Weighted clusters for the spin-1/2 Heisenberg model on a 2/7-depleted triangular lattice, J = (1, −0.2, 0.6, 0.2)

Spins 1/2 sit on an infinite triangular lattice with 2/7 of its sites removed. Its 2D cell has five sites (A1, A2, B1, B2, C), and A2(−1,0) is A2 shifted by (−1,0) cells. Each cell's ten bonds form four symmetry classes:
class 1, J₁ = 1: A1–A2, A1–A2(−1,0) (making chains)
class 2, J₂ = −0.2: A1–B1, A1–B1(−1,0), A2–B2, A2–B2(1,0) (making chains)
class 3, J₃ = 0.6: A1–B2, A2–B1 (making dimers)
class 4, J₄ = 0.2: B1–C, B2–C(0,−1) (making three-site paths)
H = Σ J Sᵢ·Sⱼ counts each bond once, with ħ = 1. Bound the ground-state energy per site, e.

Bounds are rounded outwards (lower ones down, upper ones up). Unless stated otherwise, gaps and percentages come from the printed numbers.

Let c₁, c₂, c₃, c₄ be the means of ⟨S·S⟩ over each class. Then e = 0.4 c₁ − 0.16 c₂ + 0.24 c₃ + 0.08 c₄. Adding angular momenta shows −c₂ ≥ −1/4 on a bond, c₃ + c₄ ≥ −1 on a two-arm star (B1, A2, C), 2c₄ ≥ −1 on a two-arm star (C, B1, B2(0,1)) and 2c₁ + c₃ ≥ −5/4 on a three-arm star (A1, A2, B2, A2(−1,0)). Multiplying by 0.16, 0.04, 0.02 and 0.2 and summing gives e ≥ −0.3500.

Any state bounds e from above. These repeat a unit along the given cell vectors, perhaps with commuting or disjoint gates on top, so that interval arithmetic can evaluate them on the infinite lattice.
optimized unit | repeated by | e ≤
ten unentangled spins | (1,0) (1,−2) | −0.22 + 10⁻⁶
ten spins with 20 commuting gates exp(−iθSᶻSᶻ), one a bond, in local axes | (1,0) (1,−2) | −0.2902
two 10-site clusters | (2,0) (0,2) | −0.2866
two 10-site clusters joined by two 4-site and four 3-site gates | (2,0) (1,−2) | −0.3000

For Anderson's cluster bound, spread one cell's total couplings, 2 for c₁, −0.8 for c₂, 1.2 for c₃ and 0.4 for c₄, over the matching terms in a cluster, to make an operator W. Averaged over its symmetry copies, ⟨W⟩ = 5e in the ground state, so e ≥ λ/5 for its lowest eigenvalue λ. The weights can be tuned, and other terms added with weights that cancel over equivalent places, since neither changes that average. These are six of 48 clusters tried with tuned weights, each the best trade-off of bound and simplicity in its size range, except V, picked as a weaker contrast:
I, a triangle with three of its six neighbours: A1, A2, B2, B1, A1(1,0), C(0,−1)
II, a triangle with five of its six neighbours: A1, A2, B2, B1, A2(−1,0), A1(1,0), B1(−1,0), C(0,−1)
III, B1 with its four neighbours and six further sites: B1, A2, C, B2(0,1), A1(0,1), A1, A1(1,0), B2, B2(1,0), A2(1,0), A2(−1,0)
IV, A1 with its five neighbours and seven further sites: A1, B2, C(0,−1), A2, A2(−1,0), B1, B1(−1,0), A1(1,0), A1(−1,0), C, C(−1,0), B2(0,1), B2(−1,1)
V, C with its two neighbours and ten further sites: C, B1, B2(0,1), A2, A1(0,1), A1, A1(1,0), A2(0,1), A2(−1,1), B2, B1(0,1), B2(1,0), B1(−1,1)
VI, a class-3 bond with its five neighbours and seven further sites: A1, B2, C(0,−1), B1(0,−1), A2, A2(−1,0), B1, B1(−1,0), A1(1,0), A1(−1,0), C, C(−1,0), A2(1,0), A2(−2,0)

The table has certified lower bounds on e, with the number of free weights in brackets. The gap is from a row's best bound to the best trial state's energy, relative to that energy's magnitude, 0.3000.
cluster | sites | bonds by class | equal weights | tuned weights | added pair terms | added four-site terms | gap | seconds
I | 6 | 2+3+2+1 | −0.3424 | −0.3303 (4) | none free | −0.3302 (5) | 10% | <0.1
II | 8 | 3+5+3+1 | −0.3421 | −0.3230 (8) | −0.3226 (14) | −0.3218 (80) | 7.3% | 0.6
III | 11 | 4+6+4+2 | −0.3378 | −0.3160 (6) | −0.3157 (10) | −0.3156 (34) | 5.2% | 1
IV | 13 | 4+6+3+5 | −0.3314 | −0.3153 (6) | −0.3134 (16) | not run | 4.5% | 2
V | 13 | 4+8+6+2 | −0.3465 | −0.3299 (2) | none free | not run | 10% | 0.7
VI | 14 | 6+6+3+4 | −0.3524 | −0.3154 (7) | −0.3129 (21) | not run | 4.3% | 5
On VI, tuned weights close 71% of the gap from −0.3524 and added pair terms 4.8%. The 11 sites of III beat the 13 of V by 0.0143.

Number the sites of IV from 1 to 13. Each row's terms share its weight evenly.
for | terms | equal weight | mean in a ground state of that W | tuned weight
c₁ | 1–4, 1–5 | 1 | −0.297 | 1.4
c₁ | 4–8, 5–9 | 1 | −0.504 | 0.6
c₂ | 1–6, 1–7 | −4/15 | 0.201 | −0.89
c₂ | 2–4, 2–5 | −4/15 | 0.204 | −0.24
c₂ | 6–8, 7–9 | −4/15 | 0.244 | 0.33
c₃ | 1–2 | 0.4 | −0.515 | 0.59
c₃ | 4–6, 5–7 | 0.8 | −0.395 | 0.61
c₄ | 2–3 | 0.08 | −0.224 | 0.18
c₄ | 6–10, 7–11 | 0.16 | −0.244 | 0.17
c₄ | 10–12, 11–13 | 0.16 | −0.649 | 0.05
Equal weights let c₁ be −0.504 on 4–8 but −0.297 on the equivalent 1–4. Tuning gives these two terms the weights 0.30 and 0.70, and both means become −0.378 in a mixture of the tuned W's lowest states. For total Sᶻ = 1/2, 3/2, 5/2, 7/2, 9/2, W's lowest levels are −1.5763, −1.5763, −1.5312, −1.4635, −1.1167, and no other sector goes below the least of them. With these rounded weights, interval Cholesky factorization proves W ≥ −1.5763, so e ≥ −0.3153.

That optimum still tells apart operators that the lattice makes equivalent. Added terms equalize the sets (a), (b) and (c) in turn, each the best of up to four tried, using four of the ten further free weights.
set | added terms | mean just before its turn | weight
(a) | S·S on 3–8, 3–9 | 0.224 | 0.1
(a) | S·S on 4–11, 5–10 | 0.176 | −0.1
(b) | S·S on 1–12, 1–13 | 0.130 | −0.06
(b) | S·S on 8–12, 9–13 | 0.195 | 0.06
(c) | S·S on 1–10, 1–11 | −0.193 | −0.04
(c) | S·S on 3–4, 3–5 | −0.188 | 0.11
(c) | S·S on 8–10, 9–11 | −0.222 | −0.07
The ten earlier weights are now 1.46, 0.54, −0.94, 0.19, −0.05, 0.57, 0.63, 0.09, 0.25, 0.06. With this rounding, W ≥ −1.5685, so e ≥ −0.3137, a gain of 0.0016. With unrounded weights, the three steps bring 55%, 31% and 14% of the gain. The table's −0.3134 comes from a separate certificate, with all 16 free weights tuned to seven decimals.

The best lower bound is the table's entry for VI with added pair terms, whose certificate isn't printed. So −0.3129 ≤ e ≤ −0.3000, which is 0.0800 to 0.0929 below the unentangled state's −0.22. Quantum Monte Carlo on 1000 sites at temperature 1/40 gives an uncertified −0.3046 ± 0.0001, 64% of the way from the lower bound to the upper.
uncertified mean | optimum of cluster VI | best trial state | difference × coefficient in e
c₁ | −0.3776 | −0.3610 | 0.0066
c₂ | 0.2163 | 0.2027 | 0.0022
c₃ | −0.3980 | −0.3923 | 0.0014
c₄ | −0.3963 | −0.3630 | 0.0027
The last column adds up to 0.0129, which is cluster VI's gap.

Retuning cluster IV, without added terms, at other values of J₂ gives these bounds, beside its uncertified means:
J₂ | e ≥ | c₁ | c₂ | c₃ | c₄
−0.8 | −0.4256 | −0.38 | 0.24 | −0.40 | −0.35
−0.6 | −0.3880 | −0.38 | 0.23 | −0.40 | −0.36
−0.4 | −0.3511 | −0.38 | 0.23 | −0.41 | −0.38
0 | −0.2816 | −0.38 | 0.20 | −0.40 | −0.43
0.2 | −0.2527 | −0.38 | 0.15 | −0.37 | −0.47
0.6 | −0.3052 | −0.34 | −0.34 | 0.12 | −0.44
Used as a trial state at another J₂, the original ground state has energy e + (0.8 c₂)(J₂ + 0.2), which can't be below that row's bound. Since e ≤ −0.3000, J₂ = 0.2 gives c₂ ≥ (−0.2527 + 0.3000)/0.32 ≥ 0.147.